Delsarte–Yudin and Cohn–Woo three-point bounds for 40 axes on ℝP⁵ with the inverse-cube repulsion 1/r³

N = 40 undirected axes in ℝ⁶ act as classical particles. Two at an angle θ have the distance r = sin θ. The energy E sums 1/r³ over all 780 pairs, and E₀ is its minimum.

Bounds are rounded outwards (lower ones down, upper ones up). The percentages that pairs and triples leave or close come from the printed bounds.

With t = cos²θ, a pair has f(t) = 1/(1 − t)^(3/2). The zonal polynomials of ℝP⁵ are P₁ = (6t − 1)/5, P₂ = (80t² − 48t + 3)/35, P₃ = (112t³ − 120t² + 30t − 1)/21, P₄ = (2304t⁴ − 3584t³ + 1680t² − 240t + 5)/165, … By the addition theorem, each structure factor S_k = 1 + (1/20) Σ_pairs P_k(t) is a sum of squares. For h = Σ c_k P_k,
E = 800 c₀ − 20 h(1) + Σ_pairs (f − h) + 20 Σ_(k≥1) c_k S_k,
so E₀ ≥ 800 c₀ − 20 h(1) if h ≤ f and c₁, c₂, … ≥ 0.

Where should h touch f? The uniform moments are ⟨t^j⟩ = 1/6, 1/16, 1/32, … If S₁ to S_m vanished, a particle's 39 partners would have Σ t^j = 40⟨t^j⟩ − 1 = 17/3, 3/2, 1/4, … up to j = m. Rule m, the Gauss or Radau quadrature for these sums, puts w partners at each root t of a polynomial. As f's derivatives are nonnegative, its Hermite interpolant there is an h ≤ f. Each has c_k ≥ 0, and proves E₀ ≥ 20 Σ w f. The last column is the rule's own 1 + Σ w P_(m+1)(t), which no real configuration can make negative. All entries are calculated from the unrounded t and w.
m | polynomial | t (w) | f(t) | lower bound | S_(m+1)
1 | 117t − 17 | 0.145 (39) | 1.266 | 987.1 | −1.5
2 | t(34t − 9) | 0 (17.59), 9/34 (21.41) | 1.000, 1.586 | 1030.90 | 0.78
At m = 3, 190t² − 9t − 6 has a root outside (0, 1). Rule 2 has S₄ = 2.1, S₅ = 0.026, S₆ = 1.4, S₇ = 1.0, S₈ = 0.90, and nothing negative up to k = 14, so by duality those degrees add nothing.

For an explicit h of degree 2, round the nodes to 0, 0.25, 0.25 (doubled where h is tangent). Calculated unrounded and shown to 5 decimals, f's divided differences are
order 0: 1, 1.5396, 1.5396
order 1: 2.1584, 3.0792
order 2: 3.68319
h = 1 + 2.1584t + 3.68319t(t − 0.25)
= 1 + 1.2376t + 3.68319t²
= 1.43647 + 2.87293 P₁ + 1.6114 P₂.
Here f − h = t(t − 0.25)² f⁽³⁾(ξ)/6 ≥ 0, h(1) = 5.9208 and E₀ ≥ 1030.7.

Could real particles follow rule 2? Call its shells A, B. The polynomials ℓ_a = Σ ℓ_ak P_k that are 1 on shell a and 0 on the others are 0.3704 − 3.1481 P₁, 0.6296 + 3.1481 P₁. Sums of their products would be uniform averages, so a pair in shell c, at t, would carry 40 Σ ℓ_ak ℓ_bk P_k(t)/n_k − ℓ_a(1)δ_bc − ℓ_b(1)δ_ac triangles with the other sides a and b, where n_k = 1, 20 counts harmonics. The table uses the unrounded t and ℓ.
ab on c | Gram determinant (best signs) | count
AA on A | 1 | 7.078
AB on A | 0.735 | 9.514
BB on A | 0.471 | 11.893
AA on B | 0.735 | 7.819
AB on B | 0.471 | 9.774
BB on B | 0.478 | 10.634
The counts aren't all integers.

For three distinct particles x, y, z let u = x·y, v = x·z, p = y·z − uv and q = (1 − u²)(1 − v²). The zonal polynomials of the azimuths about x become Q₀ = 1, Q₁ = p, Q₂ = (5p² − q)/4, Q₃ = (7p³ − 3pq)/4, Q₄ = (21p⁴ − 14p²q + q²)/8, Q₅ = (33p⁵ − 30p³q + 5pq²)/8, … Averaged over triples, for i, j of the parity of k, M_k[i, j] = 38⟨u^i v^j Q_k⟩ + ⟨u^(i+j) (1 − u²)^k⟩ is positive semidefinite, by the same addition theorem, and the Gram determinant requires q ≥ p². A semidefinite program adds this up to total degree D, and interval arithmetic verifies its bound.
D | moments | nearest shells t (w) with w > 0.06, uncertified | lower bound | seconds
8 | 14 | 0 (17.6), 0.26 (21.4) | no gain | 0.3
12 | 33 | 0 (17.1), 0.07 (0.9), 0.27 (20.8), 0.34 (0.2) | 1031.20 | 0.4
16 | 63 | 0 (16.2), 0.05 (1.7), 0.17 (1.7), 0.27 (19.3) | 1031.68 | 2.2
20 | 107 | 0 (16.6), 0.06 (0.9), 0.15 (2.2), 0.27 (18.9), 0.34 (0.5) | 1031.81 | 8.6
24 | 168 | 0.001 (17.2), 0.16 (2.9), 0.27 (19) | 1031.82 | 37

The best of 1000 numerical descents has, numerically, 9 kinds of site, with t from 0 to 0.364. Its verified energy gives 1031.82 ≤ E₀ ≤ 1034.07. Random positions average 1324.2, so the correlation energy (the amount that the upper bound saves) is 290.1. Pairs alone leave 1.1% of the correlation energy. Triples close 0% of that at D = 8, 9.5% at D = 12, 24.6% at D = 16, 28.7% at D = 20 and 29.0% at D = 24, leaving 0.78%.

At D = 16 the gain over pairs (uncertified) falls to 86% without q ≥ p², 95% without M₀, 47% without M₁, 14% without M₂, 48% without M₃, 78% without M₄ and 76% without M₅. These tests don't cover the other constraints. At D = 24, S₁ to S₄ are 0.00017, 0.0021, 0.82, 2.0 in the relaxed optimum and 0.00069, 0.038, 0.82, 1.9 in the trial. No pair's slack can exceed the gap, so interval bounds on it show that a ground state has every r ≥ 0.28.